Cutting a 12-site piece of the triangular lattice into fragments: lower bounds in the attractive Hubbard model

The sites, with one orbital each, lie on a triangular grid:

     1
   2   3   4
 5       6   7   8
   9  10      11
        12

The 16 nearest-neighbour bonds are 1–2–3–4, 6–7–8, 9–10, 1–3, 2–5, 3–6, 4–6, 4–7, 5–9, 6–10, 7–11, 8–11 and 10–12. The Hamiltonian is H = −t Σ hᵢⱼ + U Σ nᵢ↑nᵢ↓, where hᵢⱼ = Σσ (c†ᵢσ cⱼσ + h.c.) hops along a bond. Here t = 1 and U = −6, so energies are in units of t.

We bound E₀, the lowest energy of this finite lattice model with 14 electrons, using interacting pieces of at most five sites.

Bounds are rounded outwards (lower ones down, upper ones up, after a tiny safety margin that can shift even round values). Gaps and percentages come from the printed numbers.

From above, the best determinant found gives −46.037 and a Lanczos vector of spin 0 over 627,264 determinants gives E₀ ≤ −47.666, with a hopping energy of −10.1. For a lower bound, put xᵢ = nᵢ − 1 and qᵢ = xᵢ²/2. Since Σxᵢ = 2, the on-site terms equal −6Σqᵢ − 6, and any multiple μ(Σxᵢ − 2) can be subtracted. If H is cut into pieces, E₀ is at least the sum of their lowest eigenvalues, each taken over all electron numbers N and spins S (Anderson's bound).

Start with the bonds. Each term is shared equally among those of the 16 pieces that contain it. Here μ = 1.2, which leaves a constant of −3.6. Like pieces share a row.

piece | how many | N, S | energy ≥
−h₁₂ − 3q₁ − 2q₂ − 0.6x₁ − 0.4x₂ | 3 | 2, 0 | −3.636
−h₁₃ − 3q₁ − 1.5q₃ − 0.6x₁ − 0.3x₃ | 3 | 2, 0 | −3.475
−h₂₃ − 2q₂ − 1.5q₃ − 0.4x₂ − 0.3x₃ | 5 | 2, 0 | −3.064
−h₃₆ − 1.5(q₃ + q₆) − 0.3(x₃ + x₆) | 2 | 2, 0 | −2.887
−h₅₉ − 3(q₅ + q₉) − 0.6(x₅ + x₉) | 2 | 4, 0 | −4.201
−h₁₀,₁₂ − 2q₁₀ − 6q₁₂ − 0.4x₁₀ − 1.2x₁₂ | 1 | 4, 0 | −5.601

So E₀ ≥ −3.6 − 3×3.636 − 3×3.475 − 5×3.064 − 2×2.887 − 2×4.201 − 5.601 = −60.030. The pieces' ground states disagree: ⟨q₁₀⟩ is 0.351 in {6, 10} but 0.500 in {10, 12} (the symmetry-averaged trial state has 0.429). Moving a little of a term to the piece where it contributes the higher energy raises the sum.

The next table tunes the shares, then adds a free-electron piece that spans the whole graph (its minimum is −Σ|one-electron levels|), and then lets overlapping pieces trade terms Sᵢ·Sⱼ, xᵢxⱼ and longer hops that cancel in the sum. Each entry has its own tuned μ. A piece that lies inside a larger one is dropped.

pieces | how many | sites in each | equal | tuned | free piece | trades | gap/hopping energy | seconds
bonds | 16 | 2 | −59.68 | −58.76 | −53.70 | −53.70 | 60% | 1.7
stars (a site and its neighbours) | 7 | 3–5 | −50.36 | −48.64 | −48.64 | −48.57 | 9.0% | 2.6
connected triples | 24 | 3 | −54.26 | −50.69 | −50.63 | −50.47 | 28% | 5.3
connected sets of four | 39 | 4 | −53.32 | −49.04 | −49.04 | −48.88 | 12% | 36

For the stars, the three steps remove 64%, 0% and 3% of the equal shares' gap.

Here is a whole certificate on the stars, with the shares from the column “tuned” rounded. Here μ = 0.35, which leaves a constant of −5.3. A piece's slack is its mean in the trial state less its bound.

piece | copies | N, S | energy ≥ | slack
−0.31h₁₂ − 0.68h₁₃ − 0.48h₂₃ − 0.36h₃₄ − 0.28h₃₆ − 0.02h₄₆ − 2.97q₁ − 0.53q₂ − 4.75q₃ − 0.35q₄ + 0.06q₆ − 0.16x₁ − 0.12x₂ − 0.15x₃ − 0.01x₆ | 1 | 5, 1/2 | −5.145 | 0.137
−0.69h₁₂ − 0.32h₁₃ − 0.52h₂₃ − 0.54h₂₅ − 3.03q₁ − 5.61q₂ − 0.27q₃ − 0.56q₅ − 0.19x₁ − 0.25x₂ − 0.13x₃ − 0.07x₅ | 1 | 6, 0 | −5.690 | 0.125
−0.46h₂₅ − 0.69h₅₉ + 0.14q₂ − 4.85q₅ − 1.64q₉ + 0.02x₂ − 0.24x₅ − 0.11x₉ | 1 | 4, 0 | −3.892 | 0.164
−0.64h₃₄ − 0.72h₃₆ − 0.93h₄₆ − 0.6h₄₇ − 0.66h₆₇ − 0.46h₆,₁₀ − 0.98q₃ − 5.33q₄ − 6.28q₆ − 0.79q₇ + 0.18q₁₀ − 0.07x₃ − 0.32x₄ − 0.34x₆ − 0.04x₇ + 0.02x₁₀ | 1 | 4, 0 | −8.261 | 0.260
−0.05h₄₆ − 0.4h₄₇ − 0.34h₆₇ − (h₇₈ + h₇,₁₁ + h₈,₁₁) − 0.32q₄ + 0.07q₆ − 5.21q₇ − 6(q₈ + q₁₁) − 0.03x₄ − 0.04x₆ − 0.31x₇ − 0.35(x₈ + x₁₁) | 1 | 6, 0 | −10.237 | 0.075
−0.31h₅₉ − 0.22h₉,₁₀ − 0.59q₅ − 2.64q₉ + 0.05q₁₀ − 0.04x₅ − 0.12x₉ | 1 | 4, 0 | −1.903 | 0.079
−0.54h₆,₁₀ − 0.78h₉,₁₀ − h₁₀,₁₂ + 0.15q₆ − 1.72q₉ − 6.23q₁₀ − 6q₁₂ + 0.04x₆ − 0.12x₉ − 0.37x₁₀ − 0.35x₁₂ | 1 | 6, 0 | −8.223 | 0.145

So E₀ ≥ −5.3 − 5.145 − 5.690 − 3.892 − 8.261 − 10.237 − 1.903 − 8.223 = −48.651. The slacks add up to 0.985, which is this certificate's gap, and 26% of that lies in the piece on {3, 4, 6, 7, 10}. The best entry in the table of all the cuts gives −48.57 ≤ E₀ ≤ −47.666.